Zero-range trimers of two identical ⁸⁷Sr fermions and one ⁶Li atom

Two identical ⁸⁷Sr fermions and one ⁶Li atom are at rest in the continuum, with orbital angular momentum L = 1. Units are such that ħ²/2m = 2/29 and 1. The ⁸⁷Sr–⁶Li pairs alone have zero-range s-wave forces, which act only while the third particle's wave number q is below Λ = 1. The scattering length is a = 10000, 500, 100, 50 or 10. Enclose the trimers' energies E = −B.

Bounds and ranges are rounded outwards (lower ends down, upper ends up), with λ rounded up. Percentage excesses come from the printed bounds.

Counting levels. Below the dimer threshold, the number of levels under −B equals the number of eigenvalues above 1 of the Skorniakov–Ter-Martirosian kernel K(q, q′) on 0 < q < Λ (Birman–Schwinger). With k = ħ²/2m, a pair ij and its spectator l have kinetic energy κp² + νq², where κ = kᵢ + kⱼ and ν = kₗ + kᵢkⱼ/κ, and d(q) is the pair's inverse scattering amplitude. Passing a particle k from a pair κ to a pair κ′ contributes w/(π sin φ) times the Legendre function Q₁(z) = z artanh(1/z) − 1, where sin φ = k/√(κκ′) and w counts the exchanges; the signs from Fermi statistics and from odd L cancel:
⁸⁷Sr–⁶Li has κ = 31/29 and ν ≈ 0.1335, so d(q) = √(0.1249q² + (29/31)B) − 1/a;
w = 1 and sin φ ≈ 0.9355 give K ≈ 0.3403 Q₁[((31/29)q² + (31/29)q′² + B)/(2qq′)]/√(d(q) d(q′)).
These decimals are rounded, and everything is calculated from the unrounded κ, ν and sin φ.

Scale invariance. At B = 1/a = 0 and without the cut-off, K multiplies q^(is − 1/2) by 2[s cosh(φs) − cot φ sinh(φs)]/[(1 + s²) sin 2φ sinh(πs/2)]. At s = 0 and φ ≈ 1.2096 this becomes 4(1 − φ cot φ)/(π sin 2φ), which is at most λ = 1.046. It falls to 1 at s₀ ∈ [0.41202, 0.41203], so when every a is infinite there is an Efimov tower, with energy ratios tending to exp(2π/s₀) ≈ 4.2×10⁶. Since Q₁ is positive and falls as B grows, Schur's test rules out levels below −B if d(q) ≥ λq√(ν/κ) for all q < Λ. Take a = 100, where the threshold is at B ≈ 0.0001069. The worst q is Λ, so B ≤ κ(λΛ√(ν/κ) + 1/a)² − νΛ² ≤ 0.0206.

Sharper tests. A trace of K² or K⁴ below 1 also excludes levels. For two-sided bounds, K is interpolated at n Gauss points on each of about 16 panels (more at shallower depths). Analyticity bounds the error in the Hilbert–Schmidt norm by a δ ∝ 3⁻ⁿ, and no eigenvalue moves by more. For the lowest level:
test | B ≥ | B ≤ | its excess over the best lower bound | time
Schur's test | – | 0.0206 | 6206% | <0.01 s
tr K² < 1 | – | 0.00155 | 374% | 0.1 s
tr K⁴ < 1 | – | 0.000475 | 45% | 0.1 s
n = 7, δ ≈ 0.72 | – | – | skipped, as δ is large | 0.03 s
n = 10, δ ≈ 0.027 | 0.00026 | 0.00043 | 32% | 0.1 s
n = 14, δ ≈ 0.00033 | 0.0003257 | 0.0003277 | 0.31% | 0.2 s
n = 19, δ ≈ 1.4×10⁻⁶ | 0.000326676 | 0.000326686 | 0.0031% | 0.4 s
At that level K's largest eigenvalues in size are about 1.000, 0.686, 0.435, 0.273 and 0.173; all but the 1 are slack in the traces. As the depth below threshold shrinks, the three highest eigenvalues rise (uncertified; the trace runs over all, unrounded):
depth | first | second | third | tr K²
0.02 | 0.4895 | 0.1745 | 0.0670 | 0.2755
0.002 | 0.7904 | 0.4329 | 0.2301 | 0.8883
0.0002 | 1.009 | 0.6963 | 0.4442 | 1.834
2×10⁻⁵ | 1.312 | 0.9230 | 0.6520 | 3.353
2×10⁻⁶ | 1.603 | 1.035 | 0.7594 | 4.737
2×10⁻⁸ | 1.712 | 1.072 | 0.7929 | 5.292

The spectrum, with n = 19 (14 for the last column) and up to five levels. Depths are measured from the threshold.
a | threshold B | depths of the levels | any other is shallower than
10000 | 1.069×10⁻⁸ | [3.087×10⁻⁷, 3.090×10⁻⁷]; [5.725×10⁻⁹, 5.728×10⁻⁹] | 1×10⁻¹²
500 | 4.276×10⁻⁶ | [1.827×10⁻⁵, 1.828×10⁻⁵]; [6.111×10⁻⁷, 6.113×10⁻⁷] | 4×10⁻¹⁰
100 | 0.0001069 | [0.0002197, 0.0002198]; [5.367×10⁻⁶, 5.369×10⁻⁶] | 1×10⁻⁸
50 | 0.0004276 | [0.0006212, 0.0006214]; [8.883×10⁻⁶, 8.886×10⁻⁶] | 4×10⁻⁸
10 | 0.01069 | [0.005100, 0.005101] | 1×10⁻⁶